Lowest level of a polyomino of 13 squares with free and hard walls

A · · · ·
B C D E F
G H I · J
K L M · ·

In the union of these 13 unit squares, a particle has the energy ∫|∇ψ|² + ∮αψ², so that ∂ψ/∂n + αψ = 0 on the boundary. Here α = ∞ (hard, ψ = 0) along the top of A; and α = 0 (free, or Neumann) on every other wall. Bound the lowest eigenvalue λ, in the continuum. Where is the coarse lower bound's slack?

Bounds are rounded outwards (lower ones down, upper ones up). Gaps come from the printed bounds.

Along a straight run of squares, the energy per unit probability is at least the lowest level of an interval with the same length and end coefficients.

direction | runs | length | α at the ends | level ≥
along x | A, J | 1 | 0, 0 | 0
along x | BCDEF | 5 | 0, 0 | 0
along x | GHI, KLM | 3 | 0, 0 | 0
along y | ABGK | 4 | 0, ∞ | 0.1542
along y | CHL, DIM | 3 | 0, 0 | 0
along y | E | 1 | 0, 0 | 0
along y | FJ | 2 | 0, 0 | 0

No square's two runs are cheaper than C's, so slicing gives only λ ≥ 0.

From above, try a piecewise bilinear ψ with these corner values:

 0  0  ·  ·  ·  ·
 7  9 15 17 19 20
12 13 15 17 19 20
14 15 15 16 20 20
15 15 16 16  ·  ·

Summed over A to M, ∫|∇ψ|² = (394 + 136 + 136 + 24 + 24 + 6 + 30 + 16 + 16 + 4 + 4 + 4 + 4)/6 = 133 and ∫ψ² = (772 + 3850 + 6148 + 9228 + 11676 + 13692 + 6576 + 7576 + 8938 + 14044 + 7834 + 8374 + 8932)/36 = 2990. So λ ≤ 133/2990 ≤ 0.04449.

Hersch's method gives each shared edge its own number p, and adds p∫ψ² over that edge to the energy on one side and −p∫ψ² on the other, which changes nothing in total. Each square then separates into intervals with these Robin coefficients at their ends (α at walls), and λ is at least the lowest square's level. The table gives each interval's two coefficients and its ground state, with rounded constants and coordinates measured within the square, and adds up the exact levels, each rounded down.

square | x ends: ground state | y ends: ground state | level ≥
A | (0, 0): 1 | (−0.987, ∞): sin(0.197(1−y)) | 0.0388
B | (0, −0.354): cosh(0.632x) | (−0.217, 0.987): cos(0.663y + 0.32) | −0.4000 + 0.4395 = 0.0395
C | (0.354, −0.149): cos(0.377x − 0.75) | (−0.1, 0): cosh(0.322(1−y)) | 0.1424 − 0.1035 = 0.0389
D | (0.149, −0.131): sinh(0.0389x + 0.27) | (0.041, 0): cos(0.201(1−y)) | −0.0016 + 0.0404 = 0.0388
E | (0.131, −0.081): cos(0.197x − 0.59) | (0, 0): 1 | 0.0387
F | (0.081, 0): cos(0.281(1−x)) | (−0.039, 0): cosh(0.199(1−y)) | 0.0788 − 0.0396 = 0.0392
G | (0, −0.08): cosh(0.287x) | (−0.074, 0.217): cos(0.348y + 0.21) | −0.0822 + 0.1211 = 0.0389
H | (0.08, −0.09): cosh(0.131x + 0.71) | (−0.039, 0.1): cos(0.237y + 0.16) | −0.0173 + 0.0559 = 0.0386
I | (0.09, 0): cos(0.296(1−x)) | (−0.007, −0.041): cosh(0.220y − 0.032) | 0.0873 − 0.0485 = 0.0388
J | (0, 0): 1 | (0, 0.039): cos(0.196y) | 0.0384
K | (0, −0.033): cosh(0.183x) | (0, 0.074): cos(0.269y) | −0.0334 + 0.0722 = 0.0388
L | (0.033, −0.032): sinh(0.00748x + 0.23) | (0, 0.039): cos(0.196y) | −0.0001 + 0.0384 = 0.0383
M | (0.032, 0): cos(0.178(1−x)) | (0, 0.007): cos(0.0836y) | 0.0316 + 0.0069 = 0.0385

Hence λ ≥ 0.0383, set by L. Subdividing tightens this. Each row below uses the optimal p on its grid for the lower bound, and Rayleigh–Ritz with piecewise biquadratic functions for the upper one. Graded parts grow as 1:3:5:… from both ends.

parts per side | numbers p | functions | lower | upper | gap/upper | time
1 | 16 | 70 | 0.0388 | 0.0416 | 6.7% | 7 ms
2 equal | 84 | 244 | 0.0401 | 0.0413 | 2.9% | 20 ms
4 graded | 376 | 904 | 0.04080 | 0.04113 | 0.80% | 30 ms
8 graded | 1584 | 3472 | 0.041017 | 0.041103 | 0.21% | 0.2 s
16 graded | 6496 | 13600 | 0.041076 | 0.041099 | 0.056% | 0.6 s

With undivided squares, the best p makes all 13 levels equal, and their Lagrange multipliers act as probabilities. On the best trial state the 13 inequalities have a total slack of 0.041099 − 0.0388 ≈ 0.0023. The shares, uncertified, are:

square | multiplier | trial probability | slack
J | 13.4% | 13.2% | 1.2%
F | 12.7% | 12.6% | 0.6%
E | 11.0% | 10.9% | 1.4%
D | 8.5% | 8.5% | 3.1%
M | 8.1% | 8.2% | 0.2%
I | 8.1% | 8.2% | 4.5%
L | 7.6% | 7.7% | 0.5%
K | 7.2% | 7.2% | 0.2%
H | 7.0% | 7.1% | 4.3%
G | 6.1% | 6.1% | 1.7%
C | 6.1% | 5.9% | 42.4%
B | 3.6% | 3.7% | 28.2%
A | 0.6% | 0.7% | 11.7%